Lower bounds from spin-reflection positivity for an acyclic C₁₁H₁₃ radical in the Pariser–Parr–Pople model

The molecule is C₁₁H₁₃, with the SMILES [CH2]C=CC(=C)C=CC=CC=C. Its 11 carbons, numbered in that order, have one π orbital each, and the 10 bonds are 1–2–3–4–5, 6–7–8–9–10–11 and 4–6. The Hamiltonian is H = −t Σ hᵢⱼ + U Σ nᵢ↑nᵢ↓ + Σ Vᵢⱼ(nᵢ − 1)(nⱼ − 1), where hᵢⱼ = Σσ (c†ᵢσ cⱼσ + h.c.) hops along a bond. Here t = 2.4 eV and U = 11.26 eV. The geometry is idealized as flat, with bonds of 1.4 Å and 120° angles; 1–2–3–4, 2–3–4–6, 3–4–6–7, 4–6–7–8, 6–7–8–9, 7–8–9–10 and 8–9–10–11 are trans. The last sum has each pair of atoms once. At r Å apart, Vᵢⱼ is Ohno's form U/√(1 + (Ur/14.4)²) rounded to 0.01 eV, which at the shortest distances gives 7.59 eV at 1.40 Å, 5.25 eV at 2.425 Å and 4.68 eV at 2.80 Å.

E(M) is the lowest energy of this finite lattice model with 11 π electrons and Sᶻ = M, that is, with total spin at least M. We certify these energies and the spin gap.

Bounds are rounded outwards (lower ones down, upper ones up), unless marked ≈. Differences and percentages come from the printed numbers.

Atoms 1, 3, 5, 6, 8 and 10 form one sublattice, against five in the other, and we start from half the difference, M = 1/2. Exchange particles and holes for the down spins, with a sign on one sublattice. A state becomes a 462×462 matrix W, indexed by the occupations a of six up electrons and b of six down holes. H acts as L(W) = TW + WT + D∘W, where T is the spinless hopping, ∘ multiplies entries, and D(a, b) = ½Σᵢⱼ Vᵢⱼ(aᵢ − bᵢ)(aⱼ − bⱼ) with Vᵢᵢ = 11.26 eV. Moving one electron from atom 1 to 2 costs D = 11.26 − 7.59 = 3.67 eV. The matrix V has no eigenvalue below 2.00 eV, so the cross term −a·Vb is minus a Gram matrix.

Replacing a Hermitian W by |W| can't raise that term and changes no other, so some lowest state has W₀ ⪰ 0 (Lieb). If W ≻ 0 and L(W) ⪰ eW, then E(1/2) tr(W₀W) = tr(W₀L(W)) ≥ e tr(W₀W). This matrix form of Barta's bound needs only 462×462 factorizations for 213,444 amplitudes. The Hückel levels are ±4.868, ±4.157, ±3.171, ±2.400, ±0.895 and 0 eV. W = 1 has L(W) = 2T, so the lowest six give e ≈ 2×(−15.491) = −30.982 eV. The best determinant found gives −20.29086 eV and a converged Lanczos vector −21.74943 eV. Errors below are measured from the latter, as shares of the correlation energy between the two, 1.45857 eV.

The matrix exp(−βT) is a projected spin-density-wave state, and multiplying its entries by exp(−gD), a Jastrow factor, keeps it positive (β and g are in 1/eV). With tr W² = 1 and δ = 10⁻⁷ added to the diagonal, the largest e and the Rayleigh quotient bracket E(1/2) (a dash is below −100):

β | g = 0 | g = 0.02 | g = 0.05 | g = 0.07 | g = 0.1
0.3 | [−27.6, −19.5] | [−23.8, −19.2] | [−23.7, −18.7] | [−23.9, −18.2] | [−24.4, −17.3]
0.5 | [–, −20.6] | [−66, −20.83] | [−25.4, −20.90] | [−22.68, −20.78] | [−23.1, −20.3]
0.7 | [–, −20.3] | [–, −20.84] | [−40, −21.24] | [−24.8, −21.33] | [−22.9, −21.21]
1.5 | [–, −19.6] | [–, −20.3] | [−70, −21.07] | [−51, −21.36] | [−38, −21.52]
3 | [–, −19.4] | [–, −20.1] | [−89, −20.94] | [−66, −21.26] | [−52, −21.48]
10 | [–, −19.3] | [–, −20.1] | [–, −20.90] | [–, −21.23] | [–, −21.46]

The best lower bound here, at β = 0.5 and g = 0.07, errs by 64%, and the best upper bound, at β = 1.5 and g = 0.1, by 16%. The latter state's own lower bound is worse than that of W = 1. Lanczos vectors grown from W = 1 needn't be positive, so δ is tuned for their lower bounds.

steps | least eigenvalue of W | δ | E(1/2) ≥ | error | E(1/2) ≤ | error
4 | −0.04 | 0.1 | −25.82 | 279% | −17.741 | 275%
8 | −0.01 | 0.1 | −23.20 | 99% | −21.255 | 34%
12 | −0.01 | 0.1 | −25.26 | 241% | −21.637 | 7.7%
16 | −0.002 | 0.03 | −24.93 | 218% | −21.734 | 1.1%
24 | −2×10⁻⁴ | 0.003 | −22.68 | 64% | −21.74900 | 0.029%
32 | −4×10⁻⁵ | 3×10⁻⁴ | −22.39 | 44% | −21.74942 | 0.00069%

After 113 Lanczos steps, W's eigenvalues begin 0.894, 0.250, 0.196, 0.159 and 0.143, and 11 of the 462 are below 10⁻⁷. With δ = 10⁻⁹ it proves −21.74944 ≤ E(1/2) ≤ −21.74943 eV, in 3.2 s. Other sectors go the same way.

M | size of W | free electrons | E(M) ≥ | E(M) ≤ | E(M) − E(M − 1)
1/2 | 462 | −30.982 | −21.7495 | −21.7494 | –
3/2 | 330 | −29.192 | −20.4797 | −20.4796 | [1.2697, 1.2699]
5/2 | 165 | −24.392 | −16.7328 | −16.7327 | [3.7468, 3.7470]
7/2 | 55 | −18.050 | −12.2840 | −12.2839 | [4.4487, 4.4489]
9/2 | 11 | −9.736 | −6.5944 | −6.5943 | [5.6895, 5.6897]
11/2 | 1 | 0.000 | 0.0000 | 0.0000 | [6.5943, 6.5944]

So the ground state is a doublet, and the lowest state of higher spin is 1.2697 to 1.2699 eV above it, against 1.790 eV for free electrons.